Boundary terms in a cluster bound for the t–J model on the honeycomb lattice at n = 1/2

Spin-½ electrons move on an infinite two-dimensional lattice with sites A and B in each cell, and the operators c are projected so that no site is doubly occupied. Each cell's bonds, with the far end's cell offset in brackets, are A–B, B–A(1,0), B–A(0,1). Each site has three bonds.

  H = Σ_bonds [−t T_ij + J(S_i·S_j − (1/4) n_i n_j)],

with T_ij = Σ_σ (c†_iσ c_jσ + h.c.), n_i = n_i↑ + n_i↓ and S_i the spin at i. Here t = 1 and J = 0.4. There are n = 1/2 electrons per site, or 1 per cell, and e is the ground-state energy per site.

Take the cluster A00 B00 A01 B01 A10, with sites numbered 1 to 5 in that order. Sites are named by position, so B10 is site B of cell (1,0). Which equalities between the means of equivalent operators raise its lower bound on e most, once the weights of H's own terms are optimized?

Bounds are rounded outwards (lower ones down, upper ones up). Gaps and percentages come from the printed numbers.

Averaging a ground state over the lattice's symmetries keeps its energy and gives equivalent terms equal means. All sites are equivalent. So if a cluster operator h has the same total coefficient, for each type of term, as one cell of H − μ Σ n_i, then 2e − μ = ⟨h⟩, which is at least the lowest level λ of h over all sectors of particle number and Sᶻ. Each bound has its own best μ, and a cluster's means refer to a mixture of the lowest states of h with the right density. The cluster has the bonds 12 23 25 34. Equal weights give
  h = −0.75(T_12 + T_23 + T_25 + T_34) + 0.3(S_1·S_2 + S_2·S_3 + S_2·S_5 + S_3·S_4) − 0.075(n_1 n_2 + n_2 n_3 + n_2 n_5 + n_3 n_4) − μ[0.4(n_1 + n_2 + n_3 + n_4 + n_5)],
and e ≥ −1.0659 at μ ≈ −0.22. The largest sector has 30 states. Some of the means that should agree are (uncertified)
  T_12 0.665, T_23 0.452, T_25 0.665, T_34 0.852;
  S_1·S_2 −0.113, S_2·S_3 −0.108, S_2·S_5 −0.113, S_3·S_4 −0.024;
  n_1 n_2 0.164, n_2 n_3 0.247, n_2 n_5 0.164, n_3 n_4 0.072;
  n_1 0.474, n_2 0.548, n_3 0.522, n_4 0.482, n_5 0.474.
The optimized weights, at μ = −0.24, round to
  h = −1.55(T_12 + T_25)/2 − 0.96 T_23 − 0.49 T_34 − 0.11(S_1·S_2 + S_2·S_5)/2 + 0.67 S_2·S_3 + 0.64 S_3·S_4 − 0.33(n_1 n_2 + n_2 n_5)/2 + 0.2 n_2 n_3 − 0.17 n_3 n_4 − 0.07(n_1 + n_5)/2 + 0.12 n_2 + 0.26 n_3 + 0.17 n_4.
With 0, 1, 2, … electrons the lowest levels are about 0.00, −1.39, −1.806, −1.806, −1.71, −0.49. The proved minimum gives e ≥ [−1.8059 − 0.24]/2 ≥ −1.0230. A separate certificate, not shown, has less rounded coefficients, and its own minimum over all particle numbers gives −1.0228.

Upper bounds come from trial states. Uncorrelated sites, filled at random, have energy −0.0375. A Fermi sea with one fixed spin direction on each site (a net spin of 0.25 per site) gives e ≤ −0.7872. Separate strips holding 11/12 of the bonds, in matrix-product states of bond dimension 50, give e ≤ −0.7425. A gap is the distance from a lower bound to −0.7872, relative to the energy −0.0375 + 0.7872 = 0.7497 gained over the uncorrelated sites.

If operators F and G are equivalent in the lattice, a multiple of F − G may be added to h, and the best one forces ⟨F⟩ = ⟨G⟩. We write S_ij = ½ c†_i σ c_j + h.c. (σ being the Pauli matrices). For the five types of operator whose means disagree most, among simple ones on up to three orbitals, imposing just the most violated relation gives
  T_15 − T_24, with mean 0.162: e ≥ −1.0077;
  n_2 T_15 − n_3 T_24, with mean 0.120: e ≥ −1.0063;
  S_1·S_3 − S_1·S_5, with mean 0.072: e ≥ −1.0202;
  n_3 T_15 − n_1 T_35, with mean 0.068: e ≥ −1.0205;
  S_1·S_23 − S_1·S_25, with mean 0.058: e ≥ −1.0204.
Each step below makes such trials and keeps the best, reoptimizing all coefficients. An arrow is a translation, and ~ another symmetry.
step | F | G | their sites | ⟨F⟩, ⟨G⟩ before | both after | lower bound | its rise as a share of the starting gap
1 | n_2 T_15 | n_3 T_24 | B00 A00 A10 ~ A01 B00 B01 | 0.256, 0.136 | 0.162 | −1.0063 | 7.0%
2 | T_35 | T_24 | A01 A10 ~ B00 B01 | 0.456, 0.386 | 0.409 | −1.0046 | 0.7%
3 | T_13 | T_24 | A00 A01 ~ B00 B01 | 0.482, 0.409 | 0.429 | −1.0031 | 0.6%
4 | S_3·S_24 | S_2·S_15 | A01 B00 B01 ~ B00 A00 A10 | −0.154, −0.174 | −0.167 | −0.9994 | 1.6%
5 | S_3·S_15 | S_1·S_35 | A01 A00 A10 ~ A00 A01 A10 | −0.094, −0.119 | −0.103 | −0.9982 | 0.5%
6 | S_1·S_23 | S_2·S_34 | A00 B00 A01 ~ B00 A01 B01 | −0.150, −0.175 | −0.169 | −0.9973 | 0.4%
7 | n_1 T_23 | n_5 T_12 | A00 B00 A01 ~ A10 A00 B00 | 0.312, 0.289 | 0.302 | −0.9964 | 0.4%
8 | S_3·S_25 | S_5·S_12 | A01 B00 A10 ~ A10 A00 B00 | −0.144, −0.178 | −0.163 | −0.9951 | 0.6%
9 | S_3·S_15 | S_5·S_13 | A01 A00 A10 ~ A10 A00 A01 | −0.098, −0.122 | −0.109 | −0.9942 | 0.4%
10 | n_1 n_5 | n_3 n_5 | A00 A10 ~ A01 A10 | 0.231, 0.202 | 0.221 | −0.9935 | 0.3%
11 | S_4·S_23 | S_1·S_23 | B01 B00 A01 ~ A00 B00 A01 | −0.150, −0.165 | −0.159 | −0.9925 | 0.4%
12 | T_24 | T_15 | B00 B01 ~ A00 A10 | 0.438, 0.423 | 0.437 | −0.9921 | 0.2%
13 | S_1·S_24 | S_4·S_13 | A00 B00 B01 ~ B01 A00 A01 | −0.085, −0.106 | −0.092 | −0.9918 | 0.1%
14 | S_5·S_24 | S_4·S_35 | A10 B00 B01 ~ B01 A01 A10 | −0.080, −0.099 | −0.090 | −0.9913 | 0.2%
15 | S_3·S_24 | S_2·S_35 | A01 B00 B01 ~ B00 A01 A10 | −0.163, −0.176 | −0.167 | −0.9909 | 0.2%

Optimizing the weights of H's terms imposes 13 relations and gives −1.0228. Whole families add to that:
family | more relations | lower bound | share of that gap closed
+ S_k·S_ij | 18 | −0.9985 | 10%
+ n_k T_ij | 18 | −1.0016 | 9.0%
+ T_ij | 3 | −1.0041 | 7.9%
+ n_k S_i·S_j | 18 | −1.0073 | 6.6%
+ n_i n_j | 3 | −1.0143 | 3.6%
+ n_k n_i n_j | 5 | −1.0184 | 1.9%
+ S_i·S_j | 3 | −1.0192 | 1.5%
+ the families on up to two orbitals together | 9 | −1.0031 | 8.4%
+ the families on up to three orbitals together | 68 | −0.9856 | 16%
The single families' largest mismatches at the optimized weights are S_1·S_23 −0.153 against S_1·S_25 −0.211; n_2 T_15 0.256 against n_3 T_24 0.136; T_15 0.541 against T_24 0.379; n_1 S_3·S_5 −0.004 against n_3 S_1·S_5 −0.047; n_2 n_4 0.240 against n_1 n_5 0.213; n_2 n_3 n_4 0.041 against n_1 n_2 n_3 0.026; S_1·S_3 −0.072 against S_1·S_5 −0.144.
The last row took 0.7 s from a warm start, and the 15 chosen relations reach 86% of its gain over their starting point.

The gap 0.1984 of the best bound splits among the terms of H by the difference of their uncertified means:
term | coefficient per site | mean in the bound | in the best trial state | part of the gap
T_ij | −1.5 | 0.5995 | 0.5248 | 0.112
S_i·S_j | 0.6 | −0.0981 | 0.0453 | 0.086
n_i n_j | −0.15 | 0.1826 | 0.1811 | 0.0002

Result: −0.9856 ≤ e ≤ −0.7872, a gap of 26%. The lower bound comes from adding the families on up to three orbitals together, by a separate certificate that is not shown.